Weighted Anderson clusters for the spin-(½, 1, ½) Heisenberg three-leg ladder

Each cell n ∈ ℤ has spins aₙ, bₙ and cₙ of lengths ½, 1 and ½ (ħ = 1), and

H = Σₙ [aₙ·aₙ₊₁ + bₙ·bₙ₊₁ + cₙ·cₙ₊₁ + 2 (aₙ·bₙ + bₙ·cₙ)].

Bound the ground-state energy per cell, e, by sharing each coupling among its copies in a finite cluster, equally and then optimally.

Gaps and percentage ranges come from the printed, rounded bounds, and the ranges are rounded outwards (lower ends down, upper ends up).

If the translates of K add up to H, then e is at least K's lowest level. All bounds are verified and rounded outwards. On the consecutive sites b₁, c₁, a₂, b₂, c₂, a₃ (written b₁…a₃), equal shares give

K = a₂·a₃ + b₁·b₂ + c₁·c₂ + 2 a₂·b₂ + b₁·c₁ + b₂·c₂.

The sectors of K begin at −5.4394 for total spin 0 (6 multiplets), −5.055 for 1 (13), −3.479 for 2 (11), −0.772 for 3 (5) and 3.5 for 4 (1). The lowest is a root of 4λ³ + 32λ² + 57λ + 7. So e ≥ −5.440.

The lowest multiplet has ⟨b₁·c₁⟩ = −0.83 and ⟨b₂·c₂⟩ = −0.72. To first order, moving part of a positive coupling to a copy with a higher mean raises the level. Optimizing and rounding gives

K = a₂·a₃ + b₁·b₂ + c₁·c₂ + 2 a₂·b₂ + 2 b₂·c₂.

The sectors of K begin at −5.389 for total spin 0, −5.104 for 1, −4.454 for 2, −1.435 for 3 and 3.5 for 4. The lowest is a root of 8λ³ + 60λ² + 86λ − 27. So e ≥ −5.389.

Matrix-product states of bond dimension χ give e ≤ −4.451 (χ = 2), −4.604 (χ = 4), −4.747 (χ = 8), −4.766 (χ = 16) and −4.770 (χ = 32 to 48). For 8 of the 17 clusters tried, picked by their results, the table has the lower bound with equal shares, that level's total spin, and the bound with optimized shares. A gap is the distance to −4.770 as a fraction of |e| ≈ 4.770.

cluster | spins | states | equal shares | total spin | gap | optimized | gap | time
a₁…c₂ | 6 | 144 | −5.389 | 0 | 13% | −5.389 | 13% | 0.01 s
b₁…b₃ | 7 | 432 | −5.107 | 1 | 7.1% | −5.035 | 5.6% | 0.03 s
c₁…a₄ | 8 | 576 | −5.168 | 0 | 8.3% | −5.148 | 7.9% | 0.07 s
a₁…b₃ | 8 | 864 | −5.084 | ½ | 6.6% | −4.983 | 4.5% | 0.08 s
b₁…c₃ | 8 | 864 | −5.084 | ½ | 6.6% | −4.983 | 4.5% | 0.08 s
b₁…a₄ | 9 | 1728 | −5.003 | 1 | 4.9% | −4.919 | 3.1% | 0.1 s
b₁…b₄ | 10 | 5184 | −5.068 | 0 | 6.2% | −4.906 | 2.9% | 0.3 s
a₁…b₄ | 11 | 10368 | −4.973 | ½ | 4.3% | −4.861 | 1.9% | 0.6 s

So −4.861 ≤ e ≤ −4.770. The lower bound comes from the row a₁…b₄, whose shares are listed below. Optimized, b₁…a₄ already beats the −4.973 of eleven spins with equal shares. On b₁…a₄ optimizing gains 0.084. With the rest kept equal, reweighting aₙ·aₙ₊₁, bₙ·bₙ₊₁ and cₙ·cₙ₊₁ alone recovers 8% of the unrounded gain; aₙ·bₙ and bₙ·cₙ alone, 95% (separate gains need not add up).

On a₁…b₄, the rounded shares below, listed from left to right, prove e ≥ −4.861. At the optimum, some state of the lowest level gives all copies of a term one mean. The means are uncertified.

term | copies' means at equal shares | new shares | common mean at the optimum | trial state
aₙ·aₙ₊₁ | −0.32, −0.30, −0.29 | 0.33, 0.49, 0.18 | −0.280 | −0.253
bₙ·bₙ₊₁ | −1.08, −0.99, −1.17 | 0.26, 0.49, 0.25 | −1.010 | −0.904
cₙ·cₙ₊₁ | −0.29, −0.31 | 0.45, 0.55 | −0.294 | −0.253
aₙ·bₙ | −0.85, −0.76, −0.73, −0.91 | 0.12, 1.02, 0.84, 0.02 | −0.821 | −0.840
bₙ·cₙ | −0.88, −0.79, −0.82 | 0.13, 1.13, 0.74 | −0.817 | −0.840

The classical energy is −3.5, so fluctuations deepen it by 36.2 to 38.9%. Linear spin-wave theory gives −4.5888, above [−4.861, −4.770].

With coupling J on aₙ·bₙ and bₙ·cₙ, the cluster b₁…a₃ has these rounded best shares. The upper bounds use χ ≤ 16.

J | equal-share bound | shares of bₙ·cₙ | e ≥ | e ≤
0.5 | −3.638 | 0, 0.5 | −3.638 | −2.609
1 | −4.060 | 0, 1 | −4.051 | −3.216
3 | −7.107 | 0, 3 | −7.027 | −6.534
4 | −8.891 | 0, 4 | −8.800 | −8.402